Band bottom of a rectangular array of antidots with plane group pm

A particle in the infinite continuum has H = −∇²/(4π²) + V. The cell is spanned by perpendicular vectors of lengths 1 and 1.25. With centres in fractional coordinates, V = 10 in a disc of radius 0.17 centred at (1/2, 0.1); V = 10 in discs of radius 0.12 centred at (1/4, 3/4) and (3/4, 3/4); and V = 0 elsewhere. Bound its least energy E₀.

Bounds are rounded outwards (lower ones down, upper ones up), and each term in a sum's upper bound is rounded up. Percentage widths come from the printed numbers.

The discs fill f = π×0.17²/1.25 ≈ 0.072634 and 2×π×0.12²/1.25 ≈ 0.072382 of the cell. So ⟨V⟩ ≈ 1.4502, its variance is σ² ≈ 12.40, and 0 ≤ E₀ ≤ 1.46. Wave vectors are listed in the reciprocal basis, so exp(2πi G·r) is periodic for integers G = (h, j), and |G|² = h² + 0.64j². The ground state is periodic, and every wave but the constant has kinetic energy t = |G|² ≥ 0.64. Temple's bound fails, since 0.64 doesn't exceed ⟨V⟩. Capping all those t at 0.64 lowers H to 0.64 + V minus 0.64 times the projector on the constant. So E is a lower bound if 0.64 + V − E is positive, with harmonic mean at least 0.64. At E = 0.08 that mean is 1/(0.072634/10.56 + 0.072382/10.56 + 0.854984/0.56) ≈ 0.649.

The Fourier coefficients are V(G) = Σ V f F S, where F = 2J₁(x)/x at x = 2π|G| × radius, and S is the mean of exp(−2πi G·r) over the centres. Let w sum |V(G)|² over a set of equivalent G, so that by Parseval the w total σ². Off the constant, H ≥ t, so by the Schur complement any E below 0.64 with Σ w/(t − E) ≤ ⟨V⟩ − E is a lower bound. Try E = −1.26, with F and w calculated from unrounded values:

G | count | t | x | F | S | w | w/(t + 1.26) ≤
(0, 1) | 2 | 0.64 | 0.85, 0.60 | 0.911, 0.955 | 0.809 − 0.588i, i | 0.7564 | 0.399
(1, 0) | 2 | 1 | 1.07, 0.75 | 0.864, 0.931 | −1, 0 | 0.7877 | 0.349
(1, 1) | 4 | 1.64 | 1.37, 0.97 | 0.784, 0.888 | −0.809 + 0.588i, 0 | 1.296 | 0.447
(0, 2) | 2 | 2.56 | 1.71, 1.21 | 0.677, 0.829 | 0.309 − 0.951i, −1 | 0.8385 | 0.220
(1, 2) | 4 | 3.56 | 2.02, 1.42 | 0.571, 0.767 | −0.309 + 0.951i, 0 | 0.6887 | 0.143
(2, 0) | 2 | 4 | 2.14, 1.51 | 0.528, 0.741 | 1, −1 | 0.0468 | 0.009
(2, 1) | 4 | 4.64 | 2.30, 1.62 | 0.469, 0.705 | 0.809 − 0.588i, −i | 2.322 | 0.394
(0, 3) | 2 | 5.76 | 2.56, 1.81 | 0.375, 0.643 | −0.309 − 0.951i, −i | 1.064 | 0.152

The remaining 4.60, or 37% of σ², has t ≥ 6.56 and adds at most 0.589. The total, 2.702, is under ⟨V⟩ − E ≥ 2.710, so E₀ ≥ −1.26, which is worse than 0.08, and even than min V.

Now keep all waves below t = Λ, and write [g] for a function's matrix in them. Schur's bound subtracts ([V²] − [V]²)/(Λ − E) from [V]. Capping the kinetic energy at Λ replaces [V] by [1/(Λ + V − E)]⁻¹ − Λ + E, since a positive g is at least [1/g]⁻¹. Either way, E is a lower bound if t plus that matrix has no eigenvalue below E.

waves | Λ | Ritz (upper) | Schur | capped | width/(⟨V⟩ − E₀) | time
1 | 0.640 | 1.46 | −2.50 | 0.08 | 122% | 5 ms
9 | 2.56 | 0.43 | −1.57 | 0.23 | 18% | 6 ms
23 | 6.56 | 0.333 | 0.230 | 0.290 | 3.8% | 8 ms
71 | 18.6 | 0.323 | 0.303 | 0.309 | 1.2% | 22 ms
199 | 51.6 | 0.3187 | 0.3150 | 0.3154 | 0.29% | 0.1 s
603 | 153 | 0.31774 | 0.31705 | 0.31708 | 0.058% | 2.3 s

So 0.31708 ≤ E₀ ≤ 0.31774. From 71 waves on, the width falls about as Λ^−1.4. The Ritz state has kinetic energy 0.25, and 0.30% and 0.37% of its weight in the two sets of discs, which fill 7.3% and 7.2%.

Second-order perturbation theory has Σw/t ≈ 1.182 + 0.788 + 0.790 + 0.328 + 0.193 + 0.012 + 0.500 + 0.185, plus at most 0.702. Its energy, in [−3.23, −2.52], is provably too low.

At other strengths:

V scaled by | ⟨V⟩ | capped, one wave | E₀ from 199 waves
−1 | −1.45 | −9.46 | [−7.086, −7.051]
0.25 | 0.36 | 0.07 | [0.196, 0.198]
1 | 1.45 | 0.08 | [0.3154, 0.3187]
4 | 5.80 | 0.09 | [0.378, 0.390]